Thermal correlation of the spin-½ transverse-field Ising antiferromagnet on the pyrochlore lattice at T = 5

The infinite pyrochlore lattice has sites A, B, C and D in each cell (x,y,z). The bonds are A–B, A–B(−1,0,0), A–C, A–C(0,−1,0), A–D, A–D(0,0,−1), B–C, B–C(1,−1,0), B–D, B–D(1,0,−1), C–D, C–D(0,1,−1) and their translates, where a bare letter means cell 0. Each site has Pauli matrices X, Y, Z, and H is the sum of XᵢXⱼ over bonds and −2 Zᵢ over sites. Bound ⟨X₁X₂⟩, where spin 1 is on A and spin 2 is on B, in any equilibrium state at temperature T = 5 that has all of H's symmetries.

Bounds are rounded outwards (lower ones down, upper ones up), and the gaps between them come from the printed numbers.

In equilibrium no local operator a can lower the free energy, which gives the energy–entropy balance ⟨a†[H,a]⟩/T ≥ ⟨a†a⟩ ln(⟨a†a⟩/⟨aa†⟩). The right side is convex, and so at least its tangent (1 + t)⟨a†a⟩ − c⟨aa†⟩ whenever c ≥ eᵗ.

Number the nearby sites 3 = B(−1,0,0), 4 = C, 5 = C(0,−1,0), 6 = D, 7 = D(0,0,−1), 8 = A(1,0,0), 9 = C(1,−1,0), 10 = D(1,0,−1). Then [H, X₁] = −4iY₁ and [H, Z₁] = −2iY₁X₂ − 2iY₁X₃ − 2iY₁X₄ − 2iY₁X₅ − 2iY₁X₆ − 2iY₁X₇, and so on. Symmetry, with complex conjugation, reduces the averages needed below to m₁ = ⟨X₁X₂⟩. Each inequality is scaled to whole numbers.

For a lower bound:
The positive operator (1 + X₂X₄)(1 + X₁X₄) gives 1 + 3m₁ ≥ 0.
So m₁ ≥ −1/3.

For an upper bound:
a = Z₂ has ⟨a†a⟩ = 1, ⟨aa†⟩ = 1 and ⟨a†[H,a]⟩ = −12m₁, and with t = 0, c = 1 gives −m₁ ≥ 0.
So m₁ ≤ 0.

Imposing this for every a on k connected sites, at 12 equally spaced t up to ±1.375, with stationarity and positive density matrices on k + 1 sites, is a semidefinite program. Gaps are relative to the size of the last interval's midpoint, −0.158.
k | shapes of k sites | unknown averages | m₁ ≥ | m₁ ≤ | gap | time
1 | 1 | 4 | −0.990 | 0.002 | 628% | 0.07 s
2 | 1 | 23 | −0.334 | −0.055 | 177% | 0.2 s
3 | 3 | 190 | −0.241 | −0.074 | 106% | 4 s

At k = 3, the range is [−0.334, 0.915] without the balance inequalities, [−0.293, −0.073] with only the negative t, [−0.241, −0.065] with only the positive t, and [−0.251, −0.066] with four t up to ±1.125. Leaving out stationarity gives [−0.251, −0.066]. At other temperatures, with the t spaced to suit, it is [−0.058, −0.036] at T = 20, [−0.132, −0.055] at T = 10, [−0.268, −0.087] at T = 5/2 and [−0.237, −0.090] at T = 5/4.